Cutting a C₂₂H₁₆ cation with four hexagons into fragments: lower bounds in the Hubbard model

The neutral parent is C₂₂H₁₆, with the SMILES C=Cc1ccccc1-c1cccc2c1ccc1ccccc12. Its 22 carbons, numbered in that order, have one π orbital each, and the 25 bonds are 1–2–…–22, 3–8, 9–14, 13–22 and 17–22. The Hamiltonian is H = −t Σ hᵢⱼ + U Σ nᵢ↑nᵢ↓, where hᵢⱼ = Σσ (c†ᵢσ cⱼσ + h.c.) hops along a bond. Here t = 1 and U = 8, so energies are in units of t.

We bound E₀, the lowest energy of this finite lattice model with 21 π electrons, using interacting pieces of at most six atoms.

Bounds are rounded outwards (lower ones down, upper ones up). Gaps and percentages come from the printed numbers.

From above, the best determinant found gives −7.168 and a matrix-product state of bond dimension 300 gives E₀ ≤ −9.797, with a hopping energy of −16.5. For a lower bound, put xᵢ = nᵢ − 1 and qᵢ = xᵢ²/2. Since Σxᵢ = −1, the on-site terms equal 8Σqᵢ − 4, and any multiple μ(Σxᵢ + 1) can be subtracted. If H is cut into pieces, E₀ is at least the sum of their lowest eigenvalues, each taken over all electron numbers N and spins S (Anderson's bound).

Start with the bonds. Each term is shared equally among those of the 25 pieces that contain it. Here μ = −3.6, which leaves a constant of −0.4. Like pieces share a row.

piece | how many | N, S | energy ≥
−h₁₂ + 8q₁ + 4q₂ + 3.6x₁ + 1.8x₂ | 1 | 1, 1/2 | −0.705
−h₂₃ + 4q₂ + (8/3)q₃ + 1.8x₂ + 1.2x₃ | 9 | 2, 0 | −0.953
−h₃₈ + (8/3)(q₃ + q₈) + 1.2(x₃ + x₈) | 6 | 2, 0 | −1.071
−h₄₅ + 4(q₄ + q₅) + 1.8(x₄ + x₅) | 9 | 2, 0 | −0.829

So E₀ ≥ −0.4 − 0.705 − 9×0.953 − 6×1.071 − 9×0.829 = −23.569. The pieces' ground states disagree: ⟨q₂⟩ is 0.094 in {2, 3} but 0.275 in {1, 2} (the trial state has 0.044). Moving a little of a term to the piece where it contributes the higher energy raises the sum.

The next table tunes the shares, then adds a free-electron piece that spans the whole graph (its minimum is −Σ|one-electron levels|), and then lets overlapping pieces trade terms Sᵢ·Sⱼ, xᵢxⱼ and longer hops that cancel in the sum. Each entry has its own tuned μ. A piece that lies inside a larger one is dropped. A linking piece is a bond that those rings miss, with its neighbours if that makes at most six.

pieces | how many | atoms in each | equal | tuned | free piece | trades | gap/hopping energy | seconds
bonds | 25 | 2 | −23.55 | −23.39 | −21.09 | −21.09 | 68% | 3.5
stars (an atom and its neighbours) | 21 | 3–4 | −14.41 | −12.91 | −12.91 | −12.85 | 19% | 7.3
connected triples | 35 | 3 | −15.93 | −14.63 | −14.63 | −14.59 | 29% | 11
hexagons with linking pieces | 6 | 5–6 | −12.40 | −11.78 | −11.78 | −11.66 | 11% | 22
connected sets of four | 58 | 4 | −15.62 | −12.40 | −12.40 | −12.23 | 15% | 120
bonds with all their neighbours | 24 | 4–6 | −13.97 | −11.93 | −11.93 | −11.72 | 12% | 71

For the hexagons with linking pieces, the three steps remove 24%, 0% and 5% of the equal shares' gap.

Here is a whole certificate on the hexagons with linking pieces, with the shares from the column “tuned” rounded. Here μ = −2.5, which leaves a constant of −1.5. A piece's slack is its mean in the trial state less its bound.

piece | copies | N, S | energy ≥ | slack
−(h₁₂ + h₂₃) − 0.4h₃₄ − 0.3h₃₈ + 8(q₁ + q₂) + 4.5q₃ + 1.4q₄ + 0.7q₈ + 2.5(x₁ + x₂) + 1.4x₃ + 0.4x₄ + 0.2x₈ | 1 | 5, 1/2 | −1.067 | 0.160
−0.6(h₃₄ + h₇₈) − 0.4h₃₈ − (h₄₅ + h₅₆ + h₆₇) + 2.8q₃ + 6.6q₄ + 8(q₅ + q₆) + 6.7q₇ + 2.6q₈ + 0.9(x₃ + x₈) + 2.1(x₄ + x₇) + 2.5(x₅ + x₆) | 1 | 6, 0 | −1.705 | 0.144
−0.3h₃₈ − 0.4h₇₈ − h₈₉ − 0.5h₉,₁₀ − 0.7h₉,₁₄ + 0.7q₃ + 1.3q₇ + 4.7q₈ + 6q₉ + 1.2q₁₀ + 1.8q₁₄ + 0.2x₃ + 0.4(x₇ + x₁₀) + 1.4x₈ + 1.7x₉ + 0.5x₁₄ | 1 | 6, 0 | −1.277 | 0.351
−0.5h₉,₁₀ − 0.3(h₉,₁₄ + h₁₃,₁₄) − (h₁₀,₁₁ + h₁₁,₁₂ + h₁₂,₁₃) + 2q₉ + 6.8q₁₀ + 8(q₁₁ + q₁₂) + 3.4q₁₃ + 2.1q₁₄ + 0.8x₉ + 2.1x₁₀ + 2.5(x₁₁ + x₁₂) + 1.2x₁₃ + 0.5x₁₄ | 1 | 5, 1/2 | −1.659 | 0.288
−0.7h₁₃,₁₄ − (h₁₃,₂₂ + h₁₄,₁₅ + h₁₅,₁₆ + h₁₆,₁₇) − 0.6h₁₇,₂₂ + 4.6(q₁₃ + q₂₂) + 4.1q₁₄ + 8(q₁₅ + q₁₆) + 4q₁₇ + 1.3(x₁₃ + x₁₇) + 1.5x₁₄ + 2.5(x₁₅ + x₁₆) + 1.2x₂₂ | 1 | 6, 0 | −2.425 | 0.700
−(h₁₇,₁₈ + h₁₈,₁₉ + h₁₉,₂₀ + h₂₀,₂₁ + h₂₁,₂₂) − 0.4h₁₇,₂₂ + 4q₁₇ + 8(q₁₈ + q₁₉ + q₂₀ + q₂₁) + 3.4q₂₂ + 1.2x₁₇ + 2.5(x₁₈ + x₁₉ + x₂₀ + x₂₁) + 1.3x₂₂ | 1 | 6, 0 | −2.174 | 0.367

So E₀ ≥ −1.5 − 1.067 − 1.705 − 1.277 − 1.659 − 2.425 − 2.174 = −11.807. The slacks add up to 2.010, which is this certificate's gap, and 35% of that lies in the piece on {13, 14, 15, 16, 17, 22}. The best entry in the table of all the cuts gives −11.66 ≤ E₀ ≤ −9.797.